Ising model on the strained honeycomb lattice, with J₁, J₂, J₄, Y and h

The infinite strained honeycomb lattice has sites (0,0), (0,2), repeated with periods (1,3) and (−1,3), with metric R² = 4x² + y². Each site has a spin σ = ±1, and H = Σ J σᵢσⱼ + Σ Y σᵢσⱼσₖσₗ − Σ h σᵢ, counting each pair once, with couplings labelled by symmetry class. Y acts on every image of the 4-site cluster (−1,−1), (1,−1), (0,0), (0,2) (1 per site).

class | R² | example | pairs per site
1 | 4 | (0,0) to (0,2) | 1/2
2 | 5 | (1,−1) to (0,0) | 1
4 | 16 | (0,0) to (2,0) | 1

Bound the ground-state energy per site, E₀, for (J₁, J₂, J₄, Y, h) = (4, 2, 2, 1, 13), (−12, 8, 3, −1, 14) and (4, −3, 3, 1, 4).

With spatial averages M = ⟨σ⟩, C = ⟨σᵢσⱼ⟩ and U = ⟨σᵢσⱼσₖσₗ⟩, the energy per site is E = (1/2)J₁C₁ + J₂C₂ + J₄C₄ + YU − hM. An inequality that holds in every state of a small cluster can be averaged over all the cluster's symmetry images. That makes it a linear constraint on these moments in any configuration, periodic or not. Below, a, b, c, … are the values on a cluster's sites, in order, and brackets give the classes of their pairs. Each step adds a constraint that the last optimum violates, and minimizes E again. The steps were picked from a wider search, with the final certificate known.

For (4, 2, 2, 1, 13), E = −13M + 2C₁ + 2C₂ + 2C₄ + U. Term by term, E ≥ −20 at the moments (M, C₁, C₂, C₄, U) = (1, −1, −1, −1, −1).
On the pair a (0,0), b (2,0) [in class 4], L₁ = ⟨(1−a)(1−b)⟩ = 1 − 2M + C₄ ≥ 0. It was −2 at the last optimum; now linear programming gives E ≥ −16 at (1, −1, −1, 1, −1).
On (1,−1), (0,0) [in class 2], L₂ = ⟨(1−a)(1−b)⟩ = 1 − 2M + C₂ ≥ 0. It was −2; now E ≥ −12 at (1, −1, 1, 1, −1).
On (0,0), (0,2) [in class 1], L₃ = ⟨(1−a)(1−b)⟩ = 1 − 2M + C₁ ≥ 0. It was −2; now E ≥ −8 at (1, 1, 1, 1, −1).
On the 4-site cluster a (−1,−1), b (1,−1), c (0,0), d (0,2), add these lines, whose means follow the arrows:
  −cd → −C₁
  −ab → −C₄
  abcd → U
Over 2⁴ states the least sum is −1, so L₄ = 1 − C₁ − C₄ + U ≥ 0. It was −2; now E ≥ −15/2 at (1/2, 0, 0, 0, −1).
The certificate is E + 15/2 = (9/4)L₁ + 2L₂ + (9/4)L₃ + (1/4)L₄ + (3/4)(1 + U), in which no term is negative. From above, a search of periodic cells suggests σ = −1 only at (0,0), (2,2), with periods (2,6), (−2,6) (8-site cell). Per cell 2 of 4, 4 of 8 and 4 of 8 pairs are antiparallel, which matches the optimum, so E₀ = −15/2.
Relative to the ordering energy (a uniformly random configuration’s energy minus this one’s), 15/2, the gap went 167%, 113%, 60%, 6.7%, 0, and dropping one constraint reopens it to 60% (L₁), 33% (L₂), 60% (L₃) or 6.7% (L₄). For general couplings the multipliers are (2J₄ + h − J₁ − 2J₂)/4 on L₁, J₂ on L₂, (J₁ − 2J₂ − 2J₄ + h)/4 on L₃, (h − J₁ − 2J₂ − 2J₄)/4 on L₄ and (J₁ + 2J₂ + 2J₄ + 4Y − h)/4 on (1 + U). Varying J₂ alone, the proof holds for 1/2 ≤ J₂ ≤ 5/2. Below 1/2 the structure is beaten by σ = +1 everywhere, with moments (1, 1, 1, 1, 1).

For (−12, 8, 3, −1, 14), E = −14M − 6C₁ + 8C₂ + 3C₄ − U. With L₁ to L₄, E ≥ −18 at (0, 1, −1, −1, 1).
On (1,−1), (0,0), (2,0) [ab, ac in class 2; bc in 4], ⟨(a+b+c)²⟩ = 3 + 4C₂ + 2C₄ ≥ 1, as the sum is odd, so L₅ = 1 + 2C₂ + C₄ ≥ 0. It was −2; now E ≥ −46/3 at (1/3, 1, −1/3, −1/3, 1).
On the sites of L₄, add:
  −cd → −C₁
  ab → C₄
  −abcd → −U
Over 2⁴ states the least sum is −1, so L₆ = 1 − C₁ + C₄ − U ≥ 0. It was −4/3; now E ≥ −14 at (1/3, 1, −1/3, −1/3, −1/3).
The certificate is E + 14 = L₁ + 6L₂ + L₅ + L₆ + 5(1 − C₁). Take σ = −1 only where x ≡ 0 mod 3 (6-site cell). Per cell 0 of 3, 4 of 6 and 4 of 6 pairs are antiparallel, which matches the optimum, so E₀ = −14.
Relative to the ordering energy, 14, the gap went 29%, 9.5%, 0, and dropping one constraint reopens it to 7.1% (L₁), 86% (L₂), 14% (L₅) or 9.5% (L₆). As C₄ = −1/3 + (2/3)L₁ − (2/3)L₂ + (1/3)L₅, any configuration within ε of E₀ has −1/3 − (1/9)ε ≤ C₄ ≤ −1/3 + (2/3)ε.

For (4, −3, 3, 1, 4), E = −4M + 2C₁ − 3C₂ + 3C₄ + U. With L₁ to L₆, E ≥ −9 at (0, −1, 1, −1, −1).
On the sites of L₅, (b+c−a)² ≥ 1 gives L₇ = 1 − 2C₂ + C₄ ≥ 0. It was −2; now E ≥ −6 at (0, −1, 0, −1, −1).
On the sites of L₄, add:
  cd → C₁
  ab → C₄
  abcd → U
Over 2⁴ states the least sum is −1, so L₈ = 1 + C₁ + C₄ + U ≥ 0. It was −2; now E ≥ −9/2 at (1/2, 0, 1/2, 0, −1).
On the sites of L₄, add:
  c − (a + b + d) → −2M
  −(ac + bc) → −2C₂
  ab → C₄
  abcd → U
Over 2⁴ states the least sum is −2, so L₉ = 2 − 2M − 2C₂ + C₄ + U ≥ 0. It was −1; now E ≥ −13/3 at (1/3, −1/3, 1/3, −1/3, −1/3).
The certificate is E + 13/3 = (2/3)L₁ + (7/6)L₃ + (4/3)L₇ + (5/6)L₈ + (1/6)L₉. Take σ = −1 only where x − y ≡ 0 mod 3 (6-site cell). Per cell 2 of 3, 2 of 6 and 4 of 6 pairs are antiparallel, which matches the optimum, so E₀ = −13/3.
Relative to the ordering energy, 13/3, the gap went 108%, 38%, 3.8%, 0, and dropping one constraint reopens it to 15% (L₁), 27% (L₃), 62% (L₇), 38% (L₈) or 3.8% (L₉). The simpler choice of σ = −1 only where x + y ≡ 0 mod 4 (4-site cell) has moments (0, −1, 0, −1, 1), so the certificate's nonzero term is L₉ = 2, and it lies (1/6)·2 = 1/3 above the lower bound.

The searches whose results were kept took 0.5 s.